Frustrated array of π junctions on the Shastry–Sutherland lattice: moment bootstrap

On the infinite Shastry–Sutherland lattice (a square lattice with orthogonal diagonals in every second square), each site has a phase θ and an integer charge n = −i∂/∂θ. A site has 4 square bonds and 1 diagonal bond. With θ_ij = θ_i − θ_j,
H = ½ Σ n_i² + Σ_square cos θ_ij + 3 Σ_diagonal cos θ_ij.
Bound the ground-state energy per site, e.

Bounds and proved ranges are rounded outwards (lower ends down, upper ends up). Gaps come from the rounded bounds.

A first lower bound is an uncertainty relation. Let C + iS = −Σ_square exp i(θ − θ_j) − 3 exp i(θ − θ_diagonal) around a site, so that C² + S² ≤ 49. For A = n − i(1/4)S, A†A ≥ 0 reads n² ≥ ¼C − (1/16)S². A site's energy is at least ½n² − ½C ≥ (1/32)C² − (3/8)C − 49/32, so e ≥ −85/32.

Trial states give the upper bounds −0.933 from a mean-field product with |⟨exp iθ⟩| = 0.86; −1.000 from a product of clusters of 4 sites.

The bootstrap works with the moments of a large periodic lattice's ground state, which stays a ground state when averaged over the space group, complex conjugation, the global phase and (θ, n) → (−θ, −n). Let 1 be a neighbour of site 0 across a square bond and 2 be a neighbour across a diagonal bond, with a prime for another such neighbour, and average over the choices. Products are Weyl-ordered. Then
e = ½⟨n²⟩ + 2⟨cos(θ₀ − θ₁)⟩ + (3/2)⟨cos(θ₀ − θ₂)⟩.
Minimizing this under constraints that the ground state obeys gives a lower bound. For any operators O, the matrix ⟨O†O′⟩ is positive (positivity), and ⟨[H, O]⟩ = 0 (stationarity). As no O can lower the energy, the matrix G(O, O′) = ½⟨O†[H, O′] + O′†[H, O]⟩ is positive too (stability). For example,
⟨[H, n₀ exp i(θ₀ − θ₁)]⟩ = 1/2 + (3/2)⟨cos(θ₁ − θ₁′)⟩ + (3/2)⟨cos(θ₁ − θ₂)⟩ − ⟨n₀n₁ cos(θ₀ − θ₁)⟩ + ⟨n₀² cos(θ₀ − θ₁)⟩ − ½⟨cos(2θ₀ − 2θ₁)⟩ − (3/2)⟨cos(2θ₀ − θ₁ − θ₁′)⟩ − (3/2)⟨cos(2θ₀ − θ₁ − θ₂)⟩ = 0
⟨[H, n₀ exp i(θ₀ − θ₂)]⟩ = 3/2 + 2⟨cos(θ₁ − θ₂)⟩ − ⟨n₀n₂ cos(θ₀ − θ₂)⟩ + ⟨n₀² cos(θ₀ − θ₂)⟩ − (3/2)⟨cos(2θ₀ − 2θ₂)⟩ − 2⟨cos(2θ₀ − θ₁ − θ₂)⟩ = 0
G(n, n) = −2⟨cos(θ₀ − θ₁)⟩ − (3/2)⟨cos(θ₀ − θ₂)⟩
G(exp(iθ), exp(iθ)) = 1/2
G(n exp(iθ), n exp(iθ)) = 1/8 + (3/2)⟨n²⟩ − 2⟨cos(θ₀ − θ₁)⟩ − (3/2)⟨cos(θ₀ − θ₂)⟩
G(exp(iθ), n exp(iθ)) = 1/4 + ⟨n²⟩

The first rung is positivity for the operators 1, n₀, and n_j and exp ±iθ_0j for the 5 neighbours j of site 0. Later rungs add stationarity and stability, which grow with the moments in use, and these groups of operators (not counting any that the first rung has):
phases (17 operators): exp iθ within two steps
far (45 operators): n and exp iθ_ij on bonds with an end within one step
two-step (42 operators): exp iθ_ik for two-step paths ijk that contain site 0
doubles (70 operators): exp 2iθ_ij on bonds at site 0, and exp ±i(θ_ji + θ_jk) for paths ijk that contain site 0
kicks (32 operators): exp iθ_i times 1, n_i, n_j or exp iθ_ij on the same bonds
currents (20 operators): n_i exp ±iθ_ij there
Each dual certificate is checked in interval arithmetic. Its residual is controlled by a priori bounds from ⟨n²⟩ ≤ 7.1, which holds because e is at most the energy of n = 0.

Each row keeps the earlier constraints. Where there was a choice, the first column shows the gap that each candidate would leave, and the best was taken. Gaps to −1.000 are relative to the best trial state's gain over the state n = 0, which is 1.000.
gap if added | added | moments | largest matrix | e ≥ | gap | seconds (other candidates excluded)
– | first rung | 21 | 17 | −1.292 | 29% | 0.02
phases 29%, far 28%, two-step 23%, doubles 15%, kicks 19%, currents 20%, stationarity 29%, stability 29% | doubles | 478 | 87 | −1.154 | 15% | 0.5
phases 15%, far 13%, two-step 12%, kicks 14%, currents 11%, stationarity 15%, stability 15% | currents | 544 | 107 | −1.114 | 11% | 0.6
phases 11%, far 10%, two-step 9.6%, kicks 11%, stationarity 11%, stability 11% | two-step | 1001 | 149 | −1.096 | 9.6% | 2
phases 9.6%, far 9.0%, kicks 9.6%, stationarity 9.5%, stability 9.3% | far | 1378 | 188 | −1.090 | 9.0% | 4
phases 9.0%, kicks 9.0%, stationarity 8.9%, stability 8.7% | stability | 2619 | 188 | −1.087 | 8.7% | 32
phases 8.7%, kicks 8.7%, stationarity 8.2% | stationarity | 2619 | 188 | −1.082 | 8.2% | 33
phases 8.2%, kicks 8.2% | phases | 2619 | 188 | −1.082 | 8.2% | 29
– | kicks | 2658 | 188 | −1.082 | 8.2% | 31
The last rung has 190 stationarity equations. Its gap is 9.8% without doubles, 9.5% without currents, 9.1% without two-step, 9.0% without far, 8.9% without stability, 8.7% without stationarity and still 8.2% without phases or without kicks.

Some optimal moments of the first and last rungs follow. They are uncertified, and quantities at an optimum use their unrounded values. Extremizing a moment on the last rung, with the energy held below the best trial state's, proves a range for it. A dash marks a first-rung moment that isn't in e, or a range that wasn't calculated.
moment | first rung | last rung | proved range
⟨n²⟩ | 0.46 | 0.65 | 0.48 to 0.87
⟨cos(θ₀ − θ₁)⟩ | −0.30 | −0.21 | −0.31 to −0.06
⟨cos(θ₀ − θ₂)⟩ | −0.61 | −0.66 | −0.77 to −0.47
⟨n₀n₁⟩ | – | −0.040 | –
⟨cos(2θ₀ − 2θ₁)⟩ | – | −0.189 | –
At the last optimum, G(exp(iθ), n exp(iθ))² ≤ G(exp(iθ), exp(iθ)) G(n exp(iθ), n exp(iθ)) reads 0.899² ≤ 0.500 × 2.50. Maximizing e under the same constraints, with no trial state, gives e ≤ −0.627. In all, −1.082 ≤ e ≤ −1.000. Fitted to the last rung's moments, the operator A ≈ n₀ + 0.39i Σ_square sin θ_0j + 1.31i Σ_diagonal sin θ_0j + 0.089i Σ_square sin 2θ_0j + 0.19i Σ_diagonal sin 2θ_0j has ⟨A†A⟩ = 0.018 before rounding, against 0.65 for its first term alone, so its square is a nearly tight constraint.

With doubles, currents, two-step, far and stability added, at other Josephson couplings:
factor | e ≥ | trial state's e | ⟨n²⟩
1/4 | −0.150 | −0.122 | 0.08 to 0.35
1/2 | −0.428 | −0.364 | 0.19 to 0.61
2 | −2.56 | −2.44 | 0.70 to 1.33
4 | −5.71 | −5.54 | 1.16 to 1.94